Critical couplings of the finite-range well r(1 − r³)², from Birman–Schwinger traces

In the continuum in three dimensions, H = −∇² − g v(r) (ħ = 1, mass ½), with v(r) = r(1 − r³)² for r < 1 and v = 0 beyond. Bound states with ℓ = 0 appear at couplings g₁ < g₂ < …. Bound the first two from the sums Tₙ = Σⱼ gⱼ⁻ⁿ, then repeat for ℓ = 1 and for ℓ = 2.

Bounds are rounded outwards (lower ones down, upper ones up). Percentages come from the printed numbers.

At zero energy the radial function is f, with f″ + 2f′/r = −g v f and f(0) = 1. It joins 1/r at r = 1 when the Jost function D(g) = f(1) + f′(1) vanishes. In f = Σ(−g)ⁿfₙ, with f₀ = 1, the step from v fₙ to fₙ₊₁ turns r^p into r^(p+2)/((p + 2)(p + 3)). With D = Σ(−g)ⁿdₙ, so that dₙ₊₁ = ∫₀¹ r v fₙ dr:

v f₀ = r − 2r⁴ + r⁷
f₁ = r³/12 − r⁶/21 + r⁹/90
d₁ = 1/3 − 1/3 + 1/9 = 1/9 ≈ 0.1111111
v f₁ = r⁴/12 − 3r⁷/14 + 239r¹⁰/1260 − 22r¹³/315 + r¹⁶/90
f₂ = r⁶/504 − r⁹/420 + 239r¹²/196560 − 11r¹⁵/37800 + r¹⁸/30780
d₂ = 1/72 − 1/42 + 239/15120 − 22/4725 + 1/1620 = 419/226800 ≈ 0.001847443
d₃ ≈ 0.00001214397, d₄ ≈ 4.264421×10⁻⁸

Decimals are shown rounded, and later steps use unrounded values. D is the determinant Π(1 − g/gⱼ) of a positive kernel, so T₁ = d₁, T₂ = d₁T₁ − 2d₂, and so on by Newton's identities:

T₂ = 1/81 − 419/113400 = 109/12600 ≈ 0.008650794
T₃ = 109/113400 − 419/2041200 + 514307/14116939200 = 27619/34856640 ≈ 0.0007923598
T₄ ≈ 0.00008803998 − 0.00001598185 + 1.349330×10⁻⁶ − 1.705768×10⁻⁷ ≈ 0.00007323688

Positivity means Tₙ^(−1/n) < g₁ < Tₙ₋₁/Tₙ. By Bonferroni's inequalities, the first zero of D cut off at order n is a lower bound for odd n and an upper one for even n. A validated node count gives 10.810029 < g₁ < 10.810030, and brackets give each printed bound's relative error, from the middle of that interval.

n | Tₙ^(−1/n) | Tₙ₋₁/Tₙ | zero at order n
1 | 9.0 (17%) | none | 9.0 (17%)
2 | 10.751 (0.55%) | 12.9 (19%) | 11.02 (1.9%)
3 | 10.8066 (0.032%) | 10.92 (1.0%) | 10.8024 (0.071%)
4 | 10.80979 (0.0022%) | 10.8192 (0.085%) | 10.81021 (0.0017%)

Four traces also define a 2×2 Ritz problem, (T₁ − gT₂)(T₃ − gT₄) = (T₂ − gT₃)², or g² − 224.1587g + 2307.082 = 0. Its roots G₁ ≈ 10.8139 and G₂ ≈ 213.34 give g₁ ≤ 10.8139, 2.4 times closer than T₃/T₄, and g₂ ≤ 214. Taking G₂⁻⁴ ≈ 4.83×10⁻¹⁰ out of T₄ gives g₁ ≥ 10.80981, barely above 10.80979. Taking G₁⁻² ≈ 0.0085514 out of T₂ gives g₂ ≥ 100, which is 11% below the node count's g₂ ≈ 112.76.

For ℓ = 1, the divisor is (p + 2)(p + 5) and D = f(1) + f′(1)/3:
v f₀ = r − 2r⁴ + r⁷
f₁ = r³/18 − r⁶/27 + r⁹/108
d₁ = 1/9 − 1/9 + 1/27 = 1/27 ≈ 0.03703704
v f₁ = r⁴/18 − 4r⁷/27 + 5r¹⁰/36 − r¹³/18 + r¹⁶/108
f₂ = r⁶/972 − r⁹/729 + r¹²/1296 − r¹⁵/4860 + r¹⁸/40824
d₂ = 1/324 − 4/729 + 5/1296 − 1/810 + 1/5832 = 23/58320 ≈ 0.0003943759
d₃ = 227/115736040, d₄ ≈ 5.626577×10⁻⁹
T₂ = 1/729 − 23/29160 = 17/29160 ≈ 0.0005829904
T₃ = 17/787320 − 23/1574640 + 227/38578680 = 331/25719120 ≈ 0.00001286980
T₄ ≈ 4.766594×10⁻⁷ − 2.299173×10⁻⁷ + 7.264295×10⁻⁸ − 2.250631×10⁻⁸ ≈ 2.968787×10⁻⁷
Then g² − 469.0743g + 18370.82 = 0, so 42.841 ≤ g₁ ≤ 43.13 and, from T₂, 148 ≤ g₂ ≤ 426.

For ℓ = 2, the divisor is (p + 2)(p + 7) and D = f(1) + f′(1)/5:
v f₀ = r − 2r⁴ + r⁷
f₁ = r³/24 − r⁶/33 + r⁹/126
d₁ = 1/15 − 1/15 + 1/45 = 1/45 ≈ 0.02222222
v f₁ = r⁴/24 − 5r⁷/44 + 611r¹⁰/5544 − 32r¹³/693 + r¹⁶/126
f₂ = r⁶/1584 − 5r⁹/5544 + 611r¹²/1130976 − 8r¹⁵/51975 + r¹⁸/52164
d₂ = 1/720 − 1/396 + 611/332640 − 32/51975 + 1/11340 = 863/4989600 ≈ 0.0001729598
d₃ ≈ 6.878362×10⁻⁷, d₄ ≈ 1.660101×10⁻⁹
T₂ = 1/2025 − 863/2494800 = 41/277200 ≈ 0.0001479076
T₃ = 41/12474000 − 863/224532000 + 1268117/614544084000 = 1429/948370500 ≈ 1.506795×10⁻⁶
T₄ ≈ 3.3484335×10⁻⁸ − 2.5582071×10⁻⁸ + 1.5285249×10⁻⁸ − 6.640403×10⁻⁹ ≈ 1.654711×10⁻⁸
Then g² − 818.2861g + 65575.31 = 0, so 88.17 ≤ g₁ ≤ 90.1 and, from T₂, 201 ≤ g₂ ≤ 729.

In these two cases node counts give g₁ ≈ 42.875 and 88.462, and g₂ ≈ 182.33 and 264.66, so g₂/g₁ goes from 10.4 to 4.25 and 2.99. Bargmann's 1/T₁ now falls short of g₁ by 37% and 49%, and T₂^(−1/2) by 3.4% and 7.1%. Since 90.1 < 100, the first ℓ = 2 level binds before the second ℓ = 0 level.